Choosing N-representability conditions beyond P, Q and G: 6 electrons in 6 orbitals of formamidine with its N1–C bond stretched to 1.60 Å

Formamidine (CH₄N₂, SMILES NC=N, with its heavy atoms numbered from the left), with its N1–C bond stretched from 1.36 to 1.60 Å. Bond lengths in Å: C–N3 1.26; C–H6 1.08. We keep 6 electrons in 6 delocalized RHF/6-31G* orbitals, named by their main parts, and freeze the other 18. Filled in the mean field: 1 = σ(C–H6) + σ(N1–C), 2 = σ(C–H6) − σ(N1–C), 3 = π(C–N3). Empty: 4 = π*(C–N3), 5 = σ*(N1–C) − σ*(C–H6), 6 = σ*(N1–C) + σ*(C–H6).

H = Σ h_pq E_pq + ½ Σ (pq|rs)(E_pq E_rs − δ_qr E_ps), where E_pq = a_p†a_q + b_p†b_q, and a and b annihilate up and down electrons. Our bounds are for this finite model, defined by these rounded integrals, with h_pq = h_qp, (pq|rs) = (qp|rs) = (rs|pq) and all others zero. Repulsion integrals under 12 were replaced by their mean field. All energies are in millihartree.
h11 = −3002, h22 = −2753, h33 = −2335, h44 = −2186, h55 = −2176, h66 = −1977, h12 = −49, h15 = 284, h16 = −143, h25 = −71, h26 = −262, h34 = −304, h56 = −70
(11|11) = 584, (11|22) = 527, (11|33) = 345, (11|44) = 421, (11|55) = 563, (11|66) = 492, (22|22) = 531, (22|33) = 345, (22|44) = 402, (22|55) = 502, (22|66) = 523, (33|33) = 520, (33|44) = 495, (33|55) = 352, (33|66) = 380, (44|44) = 522, (44|55) = 427, (44|66) = 434, (55|55) = 604, (55|66) = 454, (66|66) = 610
(12|12) = 162, (13|13) = 15, (14|14) = 35, (15|15) = 116, (16|16) = 51, (24|24) = 13, (25|25) = 84, (26|26) = 109, (34|34) = 143, (45|45) = 30, (46|46) = 17, (56|56) = 56
(11|12) = −18, (11|15) = −57, (11|16) = 43, (11|25) = −17, (11|26) = 40, (11|34) = 103, (22|12) = 30, (22|15) = −18, (22|16) = 18, (22|26) = 22, (22|34) = 86, (33|12) = 19, (33|15) = −58, (33|16) = 24, (33|25) = 35, (33|26) = 73, (33|34) = −52, (33|56) = 26, (44|12) = 17, (44|15) = −80, (44|16) = 39, (44|25) = 29, (44|26) = 85, (44|56) = 21, (55|12) = −78, (55|15) = −38, (55|16) = 47, (55|25) = −43, (55|26) = 52, (55|34) = 94, (55|56) = 37, (66|12) = 114, (66|15) = −60, (66|25) = 73, (66|26) = 25, (66|34) = 88, (66|56) = −43
(12|15) = −35, (12|16) = −13, (12|25) = 74, (12|26) = −17, (12|56) = −71, (13|14) = 22, (13|45) = −18, (14|35) = −16, (14|45) = −26, (14|46) = 14, (15|16) = −18, (15|25) = −55, (15|26) = −60, (15|34) = −35, (16|25) = −29, (16|26) = 54, (16|34) = 19, (16|56) = 15, (25|56) = −24, (26|34) = 26, (26|56) = 42, (35|45) = 16

How cheaply can we bound the energy E of the lowest singlet to within 0.2? The variational 2-RDM (two-electron reduced density matrix) lower bound, or bootstrap, is a semidefinite program. Its unknowns are the one- and two-body moments (expectation values), and it minimizes ⟨H⟩ under conditions that the true state meets. The moments that it finds, the minimizer, need not be those of any state. They can be taken real, and averaged over spin rotations and the changes of orbitals' signs that leave H unchanged. We start with the sum rules ⟨N⟩ = 6, ⟨E_pq N⟩ = 6⟨E_pq⟩ and ⟨S²⟩ = 0, and with ⟨O†O⟩ ≥ 0 for every O that removes two electrons (the P condition), adds two (Q) or moves one (G). At each step we try further conditions, going on to larger ones, up to a limit, if none gains much. We shortlist them by their results, and from that list keep the cheapest that meets the target, or else the cheapest that gains at least half as much as the best.

For orbital 1, say, α1 = a1†a1, β1 = b1†b1, α1′ = 1 − α1, n1 = E11, m1 = 2 − n1, S1 is its spin, and z1, s1 and d1 project on zero, single and double occupation. A configuration lists the number of electrons in each orbital. The upper bound comes from a trial state, here the lowest singlet eigenvector, at −10094.948. Its main configurations, with their weights rounded down, are 222000 94.6%, 220200 3.0%, 022020 0.37%, 202002 0.34%, 202020 0.31%, 112011 0.30%. Numbers are computed in floating point unless they are called proved. Proved bounds are rounded outwards. Unproved energies and gains can be off by 1 in their last digit, as we round them so that they add up. Working uses the printed numbers, an expectation value given without working uses the unrounded moments, and a 0 may be a small number rounded.

Step 1. P, Q and G give −10100.544, which leaves a gap of 5.596. We show a few of the moments, rounded, in units of 10⁻⁴. We mostly pick ones that differ a lot from the trial state's, or that a test below depends on.
moment | meaning | trial state | minimizer
z2 | orbital 2 empty | 69 | 95
z3 | π(C–N3) empty | 313 | 336
m1n4 | holes in orbital 1 times electrons in π*(C–N3) | 45 | 225
m3n6 | holes in π(C–N3) times electrons in orbital 6 | 21 | 243
n4n6 | electrons in π*(C–N3) times electrons in orbital 6 | 21 | 242
S2·S3 | spin correlation of orbital 2 and π(C–N3) | −1 | 21
E62² | a pair from orbital 2 to orbital 6 | −1191 | −1444
Against the trial state, the minimizer changes the terms of H that move no electrons by +6.29. Among the others, it saves most on moving a pair from orbital 2 to orbital 6 (−2.75), then two electrons from orbital 1 and π(C–N3) to π*(C–N3) and orbital 5 (−2.22), then a pair from orbital 1 to π*(C–N3) (−2.01).
With K = n4 + n5 + n6 electrons excited, ⟨K(K − 1)⟩/⟨K⟩ would be 1 for double excitations alone. It is 1.05 in the trial state and 1.83 in the minimizer, whose excitations come in larger bunches.

To find the numbered tests, we scan thousands of simple inequalities at the minimizer, and pick a few that it breaks, favouring short ones with a large estimated gain.

(1) The spin of orbital 2 can couple to π(C–N3) only while that holds one electron, and S2·S3 is −¾ in a singlet and ¼ in a triplet. So S2·S3 ≤ ¼ s3.
⟨¼ s3 − S2·S3⟩ = ¼(28) − 21 = −14, which is impossible. The trial state gives 9.2.

(2) An odd number of electrons in orbital 1, π(C–N3) and π*(C–N3) leaves a net spin. With Y = m1 + m3 − n4 − 1 and T = S1 + S3 + S4, Y + 2Tz is odd, so its square is at least 1, and averaging over rotations gives 3Y² + 4T² ≥ 3.
⟨Y²⟩ = ⟨1 − m1 − m3 + 3 n4 + 2 z1 + 2 z3 + 2 d4 + 2 m1m3 − 2 m1n4 − 2 m3n4⟩ = 10000 − 241 − 701 + 3(705) + 2(80) + 2(336) + 2(347) + 2(173) − 2(225) − 2(1380) = 9835
⟨T²⟩ = ⟨¾ s1 + ¾ s3 + ¾ s4 + 2 S1·S3 + 2 S1·S4 + 2 S3·S4⟩ = ¾(81) + ¾(28) + ¾(11) + 2(−28) + 2(9) + 2(−11) = 30
⟨3Y² + 4T² − 3⟩ = 3(9835) + 4(30) − 30000 = −375, which is impossible. The trial state gives 10.6.

(3) W = S1·S2 − S2·S3 vanishes unless orbital 2 has an unpaired electron. If only orbital 1 has one too, W ≥ −¾, and if only 3 has, W ≥ −¼. If both have, W is 0 in the quartet and ±½√3 in the doublets. So, rounding down, W ≥ −⅞ s2.
⟨⅞ s2 + S1·S2 − S2·S3⟩ = ⅞(44) + (−42) − 21 = −24.5, which is impossible. The trial state gives 20.4. Mixing in 24.5/44.9 ≈ 55% of the trial state would repair it, so alone it can close at most that much of the gap.

Erdahl's T1 condition is ⟨O†O + OO†⟩ ≥ 0 for any sum O of products of three annihilators. The three-body terms cancel. T2 is like T1, but for products of a creator followed by two annihilators. T2′ extends T2 by letting each of its two squares add its own single annihilators, on any of the same orbitals, to O. Braces limit O to some orbitals. Three sets in braces give the orbitals for each of O's three factors. Doublet or quartet limits O to that spin. We can ask that a few orbitals have a positive reduced density matrix, with only the electron numbers and spins that the other orbitals can complete. Its higher moments are new unknowns, shared with any other condition on those orbitals. A triangle inequality says that the probabilities of an occupation pattern on three spin orbitals and of its opposite have a nonnegative sum.
A condition's cost is its number of Lagrange multipliers: one for an equation or inequality, and r(r + 1)/2 for each spin block with r rows, which makes 2034 for P, Q and G. Its least eigenvalue is that of its matrix at the current minimizer, in the moments' units, with a row for each distinct product of operators. Its gain is the rise in the bound when we add it and solve again. A density matrix has a row for each allowed state. Higher moments are chosen to make the least eigenvalue as large as possible, even where kept conditions share them.
To search for good orbitals for a type of condition, we estimate the gains of many choices, solve with up to three of the most promising, and list the best. Other candidates may just take the orbitals of a numbered test. In all we solve with 17 conditions, and list 10.
condition | cost | least eigenvalue | gain
(3) alone | 1 | – | 0.082
density matrix of {2,3} | 15 | −7.0 | 0.070
(2) for every choice of orbitals | 20 | – | 0.305
T2′ on {1,2} | 81 | −7.0 | 0.085
T2 on {4}†{3,4}{1,5,6} | 99 | −34 | 0.898
density matrix of {1,3,4} | 105 | −2.9 | 1.333
quartet T1 | 210 | −18 | 0.968
T1 on {1,3,4,5} | 220 | −30 | 1.401
density matrices of all pairs | 225 | −7.0 | 0.153
all triangle inequalities | 440 | −16 | 0.334
We keep T2 on {4}†{3,4}{1,5,6}, and the gap falls to 4.698.

Step 2.
moment | meaning | trial state | minimizer
z3 | π(C–N3) empty | 313 | 341
m3n6 | holes in π(C–N3) times electrons in orbital 6 | 21 | 266
n4n5 | electrons in π*(C–N3) times electrons in orbital 5 | 35 | 207
n4n6 | electrons in π*(C–N3) times electrons in orbital 6 | 21 | 243
E41E53 | electrons from orbital 1 to π*(C–N3) and from π(C–N3) to orbital 5 | 323 | 782
⟨K(K − 1)⟩/⟨K⟩ is 1.84, against 1.05 in the trial state.

(4) This tests the amplitude for moving two electrons from orbital 1 and π*(C–N3) to π(C–N3) and orbital 5 with the T2′ operators u = E54a3, v = E13a3 and w = β1′a1, writing (u,v) for ⟨u†v + vu†⟩.
(u,u) = ⟨n4 − ½ m3n4 + ½ m3n5 − ½ n4n5 − 2 S4·S5⟩ = 725 − ½(1387) + ½(159) − ½(207) − 2(−18) = 43.5
(v,v) = ⟨½ m1 + z3 − ½ m1m3⟩ = ½(240) + 341 − ½(195) = 363.5
(w,w) = ⟨α1β1′ + α1′β1′⟩ = ⟨½ m1⟩ = ½(240) = 120
(u,v) = ⟨½ E31E54⟩ = ½(339) = 169.5
(u,w) = 0
(v,w) = ⟨−½ E31²⟩ = −½(111) = −55.5
For O = 4u − 2v − w, (O,O) = 16(43.5) + 4(363.5) + 120 − 16(169.5) − 8(0) + 4(−55.5) = −664, which is impossible. The trial state gives 650. So alone it can close at most 664/1314 ≈ 51% of the gap.

(5) The spin of π(C–N3) can't pair fully with orbital 1 and π*(C–N3) at once. They have spin j ≤ 1, and its product with a spin ½ is at least −(j + 1)/2. So S3·(S1 + S4) ≥ −s3.
⟨s3 + S1·S3 + S3·S4⟩ = 30 + (−30) + (−12) = −12, which is impossible. The trial state gives 7. So alone it can close at most 12/19 ≈ 63% of the gap.

We solve with 19 conditions, and list 9.
condition | cost | least eigenvalue | gain
(4) alone | 1 | – | 0.227
(5) alone | 1 | – | 0.030
T1 on {1,3,4} | 37 | −21 | 0.738
T2′ on {1,2} | 81 | −7.1 | 0.060
density matrix of {1,3,4} | 105 | −2.6 | 0.961
T2′ on {1,5}†{3}{3,4} | 108 | −22 | 0.353
T1 on {1,3,4,5} | 220 | −25 | 0.976
density matrices of all pairs | 225 | −6.7 | 0.129
T2 on {1,5}†{3,4}{3,4,5,6} | 355 | −35 | 0.728
We keep T1 on {1,3,4}, and the gap falls to 3.960.

Step 3.
moment | meaning | trial state | minimizer
d5 | orbital 5 doubly occupied | 101 | 117
m1n5 | holes in orbital 1 times electrons in orbital 5 | 270 | 358
m2n4 | holes in orbital 2 times electrons in π*(C–N3) | 23 | 300
m3n6 | holes in π(C–N3) times electrons in orbital 6 | 21 | 308
E41E53 | electrons from orbital 1 to π*(C–N3) and from π(C–N3) to orbital 5 | 323 | 744
⟨K(K − 1)⟩/⟨K⟩ is 1.84, against 1.05 in the trial state.

(6) An odd number of electrons in orbitals 1, 2 and 5 leaves a net spin. With Y = m1 + m2 − n5 − 1 and T = S1 + S2 − S5, Y + 2Tz is odd, so 3Y² + 4T² ≥ 3.
⟨Y²⟩ = ⟨1 − m1 − m2 + 3 n5 + 2 z1 + 2 z2 + 2 d5 + 2 m1m2 − 2 m1n5 − 2 m2n5⟩ = 10000 − 224 − 238 + 3(262) + 2(74) + 2(95) + 2(117) + 2(142) − 2(358) − 2(278) = 9908
⟨T²⟩ = ⟨¾ s1 + ¾ s2 + ¾ s5 + 2 S1·S2 − 2 S1·S5 − 2 S2·S5⟩ = ¾(76) + ¾(48) + ¾(28) + 2(−37) − 2(−2) − 2(12) = 20
⟨3Y² + 4T² − 3⟩ = 3(9908) + 4(20) − 30000 = −196, which is impossible. The trial state gives 200.

(7) The spin of orbital 2 can couple to orbital 5 only while that holds one electron. So S2·S5 ≤ ¼ s5.
⟨¼ s5 − S2·S5⟩ = ¼(28) − 12 = −5, which is impossible. The trial state gives 6.8.

We solve with 27 conditions, and list 12. From a long list like this one we also drop some at random, but never the best of all.
condition | cost | least eigenvalue | gain
density matrix of {2,5} | 15 | −3.2 | 0.041
(7) for every choice of orbitals | 30 | – | 0.028
(6) for every choice of orbitals | 60 | – | 0.050
T2′ on {2,5} | 81 | −11 | 0.032
density matrix of {1,2,5} | 105 | −1.5 | 0.592
T1 on {1,2,5,6} | 220 | −22 | 0.765
density matrices of all pairs | 225 | −3.2 | 0.055
T2′ on {1,2}†{1,2}{5,6} | 336 | −23 | 0.445
T1 on {1,2,3}{1,5,6}{1,2,3,5} | 616 | −21 | 1.265
quartet T2 on {1,4,5,6}†{1,4,5,6}{3,4,5,6} | 820 | −50 | 1.417
density matrix of {1,2,5,6} | 860 | −0.92 | 1.946
T1 on {1,2,4,5,6} | 875 | −22 | 1.503
We keep T1 on {1,2,3}{1,5,6}{1,2,3,5}, and the gap falls to 2.695.

Step 4.
moment | meaning | trial state | minimizer
m2m3 | holes in orbital 2 times holes in π(C–N3) | 21 | 149
m2n4 | holes in orbital 2 times electrons in π*(C–N3) | 23 | 162
n4n5 | electrons in π*(C–N3) times electrons in orbital 5 | 35 | 154
E31E54 | electrons from orbital 1 to π(C–N3) and from π*(C–N3) to orbital 5 | 213 | 306
E41E53 | electrons from orbital 1 to π*(C–N3) and from π(C–N3) to orbital 5 | 323 | 569
Against the trial state, the minimizer changes the terms of H that move no electrons by +3.34. Among the others, it saves most on moving two electrons from orbital 1 and π(C–N3) to π*(C–N3) and orbital 5 (−2.19), then a pair from orbital 2 to orbital 6 (−0.86), then a pair from orbital 2 to orbital 5 (−0.81).
⟨K(K − 1)⟩/⟨K⟩ is 1.52, against 1.05 in the trial state.

(8) This tests the amplitude for moving two electrons from orbital 1 and π*(C–N3) to π(C–N3) and orbital 5 with the T2 operators u = E45a2, v = E45a1, w = E31a2 and x = E31a1.
(u,u) = ⟨n5 + ½ m2n4 − ½ m2n5 − ½ n4n5 − 2 S4·S5⟩ = 163
(v,v) = ⟨n5 + ½ m1n4 − ½ m1n5 − ½ n4n5 − 2 S4·S5⟩ = 133
(w,w) = ⟨m3 + ½ m1m2 − ½ m1m3 − ½ m2m3 − 2 S1·S3⟩ = 645
(x,x) = ⟨½ m3 + z1 − ½ m1m3⟩ = 345
(u,v) = ⟨−½ E21n4 + ½ E21n5⟩ = 92
(u,w) = ⟨E31E54⟩ = 306
(u,x) = 0
(v,w) = ⟨−½ E32E54⟩ = −10
(v,x) = ⟨½ E31E54⟩ = 153
(w,x) = ⟨−½ E21m1 + ½ E21m3 − ½ E23E31⟩ = −19
For O = 7u − 6v − 3w + 2x, (O,O) = 49(163) + 36(133) + 9(645) + 4(345) − 84(92) − 42(306) + 28(0) + 36(−10) − 24(153) − 12(−19) = −4424, which is impossible. The trial state gives 3227.

We solve with 15 conditions, and list 9.
condition | cost | least eigenvalue | gain
(8) with any coefficients | 10 | −46 | 0.257
T2′ on {1,2} | 81 | 2.9 | 0.000
density matrix of {1,3,4} | 105 | −1.1 | 0.330
T2 on {3,4}†{1,2}{1,2,5} | 157 | −26 | 0.286
quartet T1 | 210 | −8.3 | 0.295
T2′ on {1,3,4}†{3}{4,5} | 231 | −11 | 0.179
T2 on {1,3,5}†{3,4}{3,5} | 276 | −16 | 0.246
all triangle inequalities | 440 | 1.3 | 0.000
density matrix of {1,2,5,6} | 860 | −0.38 | 0.956
We keep the density matrix of {1,2,5,6}, and the gap falls to 1.739.

Step 5.
moment | meaning | trial state | minimizer
m2m3 | holes in orbital 2 times holes in π(C–N3) | 21 | 172
m2n4 | holes in orbital 2 times electrons in π*(C–N3) | 23 | 182
m3n4 | holes in π(C–N3) times electrons in π*(C–N3) | 1287 | 1326
n4n5 | electrons in π*(C–N3) times electrons in orbital 5 | 35 | 122
E51E43 | electrons from orbital 1 to orbital 5 and from π(C–N3) to π*(C–N3) | 502 | 632
⟨K(K − 1)⟩/⟨K⟩ is 1.48, against 1.05 in the trial state.

(9) This tests the amplitude for moving two electrons from orbital 1 and π*(C–N3) to π(C–N3) and orbital 5 with the T2 operators u = E54a3, v = E53a4 and w = E13a3.
(u,u) = ⟨n4 − ½ m3n4 + ½ m3n5 − ½ n4n5 − 2 S4·S5⟩ = 40
(v,v) = ⟨n4 − ½ m3n4 + ½ m3n5 − ½ n4n5 − 2 S3·S5⟩ = 14
(w,w) = ⟨½ m1 + z3 − ½ m1m3⟩ = 362
(u,v) = ⟨−½ n4 + ¼ m3n4 − ¼ m3n5 + ¼ n4n5 − S3·S4 + S3·S5 + S4·S5⟩ = 8
(u,w) = ⟨½ E31E54⟩ = 134
(v,w) = ⟨−½ E31E54 − ½ E51E34⟩ = −47
For O = 5u − 3v − 2w, (O,O) = 25(40) + 9(14) + 4(362) − 30(8) − 20(134) + 12(−47) = −910, which is impossible. The trial state gives 710. So alone it can close at most 910/1620 ≈ 56% of the gap.

We solve with 19 conditions, and list 10.
condition | cost | least eigenvalue | gain
(9) alone | 1 | – | 0.099
density matrix of {1,3,4} | 105 | −1.2 | 0.257
T2′ on {1,5}†{3}{3,4} | 108 | −11 | 0.178
density matrices of all pairs | 225 | 0.24 | 0.000
T2 on {1,3,4} | 423 | −6.3 | 0.092
all triangle inequalities | 440 | 0.40 | 0.000
T2′ on {1,3,4} | 606 | −6.3 | 0.097
T2 on {1,4,5}†{3,4}{1,4,5} | 681 | −19 | 0.898
density matrix of {1,3,4,5} | 860 | −0.97 | 1.300
T1 on {1,2,3,4,5} | 875 | −29 | 0.801
We keep T2 on {1,4,5}†{3,4}{1,4,5}, and the gap falls to 0.841.

Step 6.
moment | meaning | trial state | minimizer
m2n4 | holes in orbital 2 times electrons in π*(C–N3) | 23 | 194
m3n6 | holes in π(C–N3) times electrons in orbital 6 | 21 | 198
n4n6 | electrons in π*(C–N3) times electrons in orbital 6 | 21 | 201
E43² | a pair from π(C–N3) to π*(C–N3) | −3476 | −3497
E51E43 | electrons from orbital 1 to orbital 5 and from π(C–N3) to π*(C–N3) | 502 | 557
⟨K(K − 1)⟩/⟨K⟩ is 1.50, against 1.05 in the trial state.

We solve with 12 conditions, and list 6.
condition | cost | least eigenvalue | gain
quartet T1 | 210 | −2.7 | 0.027
density matrices of all pairs | 225 | −0.33 | 0.000
T2 on {3,4,5} | 423 | −4.0 | 0.009
density matrix of {1,3,4,5} | 860 | −0.47 | 0.402
T2′ on {1,2,3,5}†{3}{3,4,5,6} | 898 | −10 | 0.118
T2 on {1,2,3,5,6}†{3,4}{3,4,5} | 940 | −29 | 0.086
We keep the density matrix of {1,3,4,5}, and the gap falls to 0.439.

Step 7.
moment | meaning | trial state | minimizer
m2m3 | holes in orbital 2 times holes in π(C–N3) | 21 | 97
m2n4 | holes in orbital 2 times electrons in π*(C–N3) | 23 | 100
n4n6 | electrons in π*(C–N3) times electrons in orbital 6 | 21 | 95
E62² | a pair from orbital 2 to orbital 6 | −1191 | −1213
E51E43 | electrons from orbital 1 to orbital 5 and from π(C–N3) to π*(C–N3) | 502 | 540
Against the trial state, the minimizer changes the terms of H that move no electrons by +1.05. Among the others, it saves most on moving two electrons from orbital 1 and π(C–N3) to π*(C–N3) and orbital 5 (−0.25), then a pair from orbital 2 to orbital 6 (−0.24), then a pair from π(C–N3) to π*(C–N3) (−0.19).

We solve with 34 conditions, and list 12.
condition | cost | least eigenvalue | gain
T2 on {1,2,3} | 423 | 2.9 | 0.000
T2′ on {1,2,3} | 606 | 2.9 | 0.000
T1 on {1,2,3,4,6} | 875 | −13 | 0.060
T2′ on {1,2,3,5}†{3}{3,4,5,6} | 898 | −3.3 | 0.030
T2 on {1,2,3,5,6}†{3,4}{1,3,4} | 940 | −8.1 | 0.039
quartet T2 on {3,4,5,6}†{1,3,4,5,6}{2,3,4,5,6} | 1830 | −14 | 0.089
T2 on {1,2,3,4,6}†{3,6}{3,4,5} | 1865 | −3.6 | 0.036
all of T1 | 2695 | −18 | 0.135
T2 on {1,2,4,5,6}†{1,3,4}{2,4,5,6} | 8210 | −11 | 0.150
T2′ on {1,3,4,5,6} | 10455 | −19 | 0.059
T2 on {1,2,3,4,5}†{1,2,3,4,5,6}{1,2,3,4,5,6} | 19140 | −19 | 0.252
all of T2′ | 30201 | −35 | 0.388
We keep T2 on {1,2,3,4,5}†{1,2,3,4,5,6}{1,2,3,4,5,6}, and the gap falls to 0.187.

These seven additions cost 22293, and meet the target. Leaving out each addition in turn would lose 0.000, 0.000, 0.000, 0.152, 0.000, 0.029 and 0.252. So T2 on {1,4,5}†{3,4}{1,4,5}, the costliest that the target can spare, could now be dropped, which would save 681 and leave a gap of 0.187. For comparison, P, Q and G would leave 0.711 with all of T1 at a cost of 2695, or 0.056 with all of T2′ at a cost of 30201.

For the conditions that we kept, the Lagrange multipliers write H as a constant plus terms with nonnegative expectation values (a sum-of-squares certificate, too long to print). Rounding them and the trial state, checking in exact arithmetic and rounding the result outwards proves −10095.136 ≤ E ≤ −10094.948.
Evaluating the certificate in the trial state shows where the remaining gap is, rounded so as to add up: 0.006 in P, 0.010 in Q, 0.070 in G, 0.032 in the density matrix of {1,2,5,6}, 0.017 in the density matrix of {1,3,4,5} and 0.052 in T2 on {1,2,3,4,5}†{1,2,3,4,5,6}{1,2,3,4,5,6}. The other conditions have under 0.001 each.